Pairing of 10 active neutrons in orbits of a spherical Nilsson potential: quasi-spin bounds

Above a frozen core, the model keeps five levels (0h11/2, 1f7/2, 0h9/2, 2p3/2, 0i13/2) at ε = 0, 4, 5.3, 6.6, 6.7 MeV, with room for Ω = 6, 4, 5, 2, 7 time-reversed pairs. All 10 neutrons are paired (seniority 0). With p_j pairs in level j, and S₊ = Σ S_j₊ creating a pair in any state,
H = 8 p₂ + 10.6 p₃ + 13.2 p₄ + 13.4 p₅ − G S₊S₋, G = 0.15 MeV.
Bound the lowest energy E in this sector.

Bounds are rounded outwards (lower ones down, upper ones up), and the terms that go into them to the safe side. Gaps come from the printed numbers, unless stated otherwise.

The levels are quasi-spins 3, 2, 5/2, 1, 7/2, with S_j₊S_j₋ = p_j(Ω_j − p_j + 1). The Fermi sea p = (5, 0, 0, 0, 0) gives E ≤ 0 − 0.15·(5·2) = −1.5. The total quasi-spin is ≤ 12, so its Casimir gives S₊S₋ ≤ 5·20 = 100 and E ≥ 0 − 0.15·100 = −15. The state φ that attains 100 fills each level to 5/24, and has energy (5/24)·205.2 − 15 ≤ 27.750.

Schur complement. The state φ draws 5 of 24 places without replacement, so its energy variance is (5·19/23)·[2423.2/24 − (205.2/24)²] ≤ 115.0912. Orthogonal to φ the quasi-spin is ≤ 11, so S₊S₋ ≤ 4·19 and H ≥ 0 − 0.15·76 = −11.4. The lower root of (27.75 − E)(−11.4 − E) = 115.0912 gives E ≥ −14.148.

Pair vibrations (RPA). Close the lowest level, with six pairs and energy 0. Let b = S_j₋/√Ω_j above and S_j₊/√Ω_j below. Then b†b is at most the number of excitations and [b, b†] ≤ 1, so Bogoliubov's sum of squares for true bosons, if stable, still bounds H from below. The modes solve
6/z + 4/(8 − z) + 5/(10.6 − z) + 2/(13.2 − z) + 7/(13.4 − z) = 1/0.15.
At z = 1.2512 the left side is at most 4.7954 + 0.5927 + 0.5349 + 0.1674 + 0.5762 < 1/0.15, so this chemical potential is stable, and the root below that is ≤ 1.2512. Its shift from the closed level gives the zero-point energy, and the missing pair counts at the chemical potential, so E ≥ 0 − 1.2512 − (1.2512 − 0) ≥ −2.503.

Two-level pieces. Write H as a sum of four pieces, each with one step of the spectrum and a share of G, so that E is at least the sum of their minima. With q pairs above level k, a piece is tridiagonal in q, for two quasi-spins that Perron–Frobenius makes maximal.
k | piece | quasi-spins | q | lowest ≥
1 | 8 q − 0.14955 S₊S₋ | 3, 9 | 0 to 5 | −2.3064
2 | 2.6 q − 0.00015 S₊S₋ | 5, 7 | 0 to 5 | −0.0046
3 | 2.6 q − 0.00015 S₊S₋ | 15/2, 9/2 | 0 to 5 | −0.0083
4 | 0.2 q − 0.00015 S₊S₋ | 17/2, 7/2 | 0 to 5 | −0.0099
Piece 1 has diagonal (−1.4955, 3.5135, 9.1207, 15.3261, 22.1297, 29.5315) and off-diagonal −0.14955·(√180, √408, 24, √600, √420). Shifted by 2.3064, its pivots are 0.811, 0.855, 0.759, 0.664, 4.24, 30 > 0.
Piece 2 has diagonal (−0.0045, 2.5937, 5.1925, 7.7919, 10.3919, 12.9925) and off-diagonal −0.00015·(√420, √728, √864, √792, √500). Shifted by 0.0046, its pivots are 0.000100, 2.50, 5.20, 7.80, 10.4, 13 > 0.
Piece 3 has diagonal (−0.00825, 2.59145, 5.19175, 7.79265, 10.39415, 12.99625) and off-diagonal −0.00015·(√495, √768, √819, √672, √375). Shifted by 0.0083, its pivots are 5.00×10⁻⁵, 2.38, 5.20, 7.80, 10.4, 13 > 0.
Summing all four, E ≥ −2.330.

Cauchy–Schwarz. With weights w = 0.743223, 0.078985, 0.073556, 0.023444, 0.080792 of sum 1, S₊S₋ ≤ Σ S_j₊S_j₋/w_j, so H ≥ Σ f_j(p_j) with convex f_j:
f₁ = −(0.15/0.743223) p(7 − p), increments −1.2109, −0.8073, −0.4036, 0, 0.4036, 0.8073
f₂ = 8 p − (0.15/0.078985) p(5 − p), increments 0.4036, 4.2018, 8.0000, 11.7982
f₃ = 10.6 p − (0.15/0.073556) p(6 − p), increments 0.4037, 4.4822, 8.5607, 12.6393, 16.7178
f₄ = 13.2 p − (0.15/0.023444) p(3 − p), increments 0.4035, 13.2000
f₅ = 13.4 p − (0.15/0.080792) p(8 − p), increments 0.4037, 4.1169, 7.8301, 11.5434, 15.2566, 18.9699, 22.6831
The 5 smallest increments end at 0.4035 (next: 0.4036) and give p = (4, 0, 0, 1, 0), so E ≥ −2.42189 + 0 + 0 + 0.40354 + 0 ≥ −2.01835.

The projected BCS state (S₁₊ + 0.053 S₂₊ + 0.04 S₃₊ + 0.032 S₄₊ + 0.031 S₅₊)⁵|0⟩/5! has a squared norm of about 6.43, the t⁵ coefficient of (1 + t)⁶ (1 + 0.002809 t)⁴ (1 + 0.0016 t)⁵ (1 + 0.001024 t)² (1 + 0.000961 t)⁷. It has ⟨p⟩ ≈ 4.93, 0.0271, 0.0193, 0.00495, 0.0163 and, from unrounded values, Σ 2ε_j⟨p_j⟩ ≤ 0.70522 and ⟨S₊S₋⟩ ≥ 18.104413, so E ≤ 0.70522 − 0.15·18.104413 ≤ −2.01044. Barta's least and greatest local energies Hψ/ψ for a converged ψ > 0 (110 components, 20 ms) give −2.01377 ≤ E ≤ −2.01376, with ⟨p⟩ ≈ 4.93, 0.0275, 0.0193, 0.00493, 0.0167. That upper bound is a gain of 0.51376 MeV on the sea, of which this projected state misses 0.65%.

The column G = 0.15 gives the gap from each lower bound above to −2.01376, as a share of that gain. The other two use their own gains, and retuned, unrounded bounds.
method | G = 0.0375 | G = 0.15 | G = 0.6 | time
Casimir | 13476% | 2528% | 165% | <1 ms
Schur | 20273% | 2362% | 112% | <1 ms
bosons | 324% | 95% | 71% | 0.1 s
two-level pieces | 43% | 62% | 11% | 70 ms
Cauchy–Schwarz | 0.021% | 0.89% | 33% | 70 ms